Three polarized electrons on a sphere around a monopole

Three polarized electrons move on a continuous sphere of radius R = 1 bohr, pierced evenly by ten flux quanta (all Landau levels, no Zeeman term). In units of R and ħ²/mR², and with kinetic momenta π, H = Σ½πᵢ² + ΣV over three pairs, with V = 1/r along the chord r. E is the lowest level with L = 5.

Bounds are rounded outwards (lower ones down, upper ones up). Gaps come from the printed numbers.

Shells l = 5, 6, 7, 8, … have energies 2.5, 8.5, 15.5, 23.5, … This symmetry first occurs in the configuration (5)³, and has 1, 5, 5, 4, 2, 10, 4, … multiplets at kinetic energies 7.5, 13.5, 19.5, 20.5, 25.5, 26.5, 28.5, … So r ≤ 2 gives E ≥ 7.5 + 3 × 0.5 = 9.

In Legendre polynomials 1/r = ΣPₖ and r = 4/3 − (4/5)P₁ − (4/21)P₂ − (4/45)P₃ − (4/77)P₄ − … By exchange symmetry and angular momentum J, that state and the first of some other symmetries have these numbers of pairs.
pair | J | ⟨1/r⟩ = ⟨P₀⟩ + ⟨P₁⟩ + … | ⟨r⟩ | L = 5 | L = 3 | L = 7 | L = 2
(5)², antisymmetric | 1 | 1 − 29/36 + 27/52 − 24/91 + 4/39 + … = 1265/2394 | 2750/1449 | 26/55 | 0 | 0 | 0
(5)², antisymmetric | 3 | 1 − 2/3 + 44/169 − 129/8281 − 23/507 + … ≈ 0.55334 | 1.8201 | 672/715 | 4/11 | 85/143 | 40/33
(5)², antisymmetric | 5 | 1 − 5/12 − 55/676 + 180/1183 − 20/507 + … ≈ 0.60877 | 1.6710 | 15/26 | 25/13 | 14/13 | 28/39
(5)², antisymmetric | 7 | 1 − 1/18 − 99/338 + 24/1183 + 32/507 + … ≈ 0.72946 | 1.4286 | 2/143 | 102/143 | 931/2431 | 153/143
(5)², antisymmetric | 9 | 1 + 5/12 − 45/676 − 180/1183 − 12/169 + … ≈ 1.1080 | 1.0305 | 285/286 | 0 | 209/221 | 0
For L = 5, first order is 7.5 + 1 × (0.2498 + 0.5201 + 0.3512 + 0.0102 + 1.1041), so E ≤ 9.736. Bazley's V ≥ Π(ΠV⁻¹Π)⁻¹Π, with Π projecting on this configuration, puts 1/⟨r⟩ for ⟨1/r⟩, giving 7.5 + 1 × (0.2491 + 0.5164 + 0.3453 + 0.0098 + 0.9670) ≈ 9.588. The untouched levels start at 13.5, so E ≥ 9.587.

Projecting V + c on all products under a kinetic cut leaves the others above cut − 3c. For example 1/(V + 15.5) ≈ 0.0608 − 0.00315P₁ − 0.00277P₂ − 0.00248P₃ − … Against Rayleigh–Ritz there, relative to the Coulomb shift 2.21:
cut | multiplets | c | lower | upper | gap | time
19.5 | 6 | 3.2 | 9.697 | 9.718 | 0.95% | 20 ms
25.5 | 15 | 5.2 | 9.7052 | 9.7137 | 0.38% | 60 ms
32.5 | 31 | 7.5 | 9.7081 | 9.7126 | 0.20% | 0.10 s
41.5 | 64 | 10.5 | 9.7095 | 9.7122 | 0.12% | 0.21 s
56.5 | 134 | 15.5 | 9.7105 | 9.7118 | 0.059% | 1.5 s
At the last cut c = 0 would give 9.7057. Altogether 9.7105 ≤ E ≤ 9.7118. In the trial state's main configurations, the projected (and trial) state has weight 0.997 (0.997) in (5)³ and 0.003 (0.003) in (5)²(6), and its pairs average P₁ ≈ −0.286 (−0.286), P₂ ≈ 0.107 (0.107) and P₃ ≈ −0.066 (−0.066).

The same method encloses those other symmetries' lowest levels.
symmetry | first in | first order | lowest level | against E
L = 3 | (5)³ | 7.5 + 1 × (0.2012 + 1.1707 + 0.5203) ≈ 9.392 | [9.39003, 9.39007] | 0.32043 to 0.32177 below
L = 7 | (5)³ | 7.5 + 1 × (0.3289 + 0.6556 + 0.2794 + 1.0478) ≈ 9.812 | [9.7854, 9.7871] | 0.0736 to 0.0766 above
L = 2 | (5)³ | 7.5 + 1 × (0.6707 + 0.4371 + 0.7805) ≈ 9.388 | [9.38602, 9.38608] | 0.32442 to 0.32578 below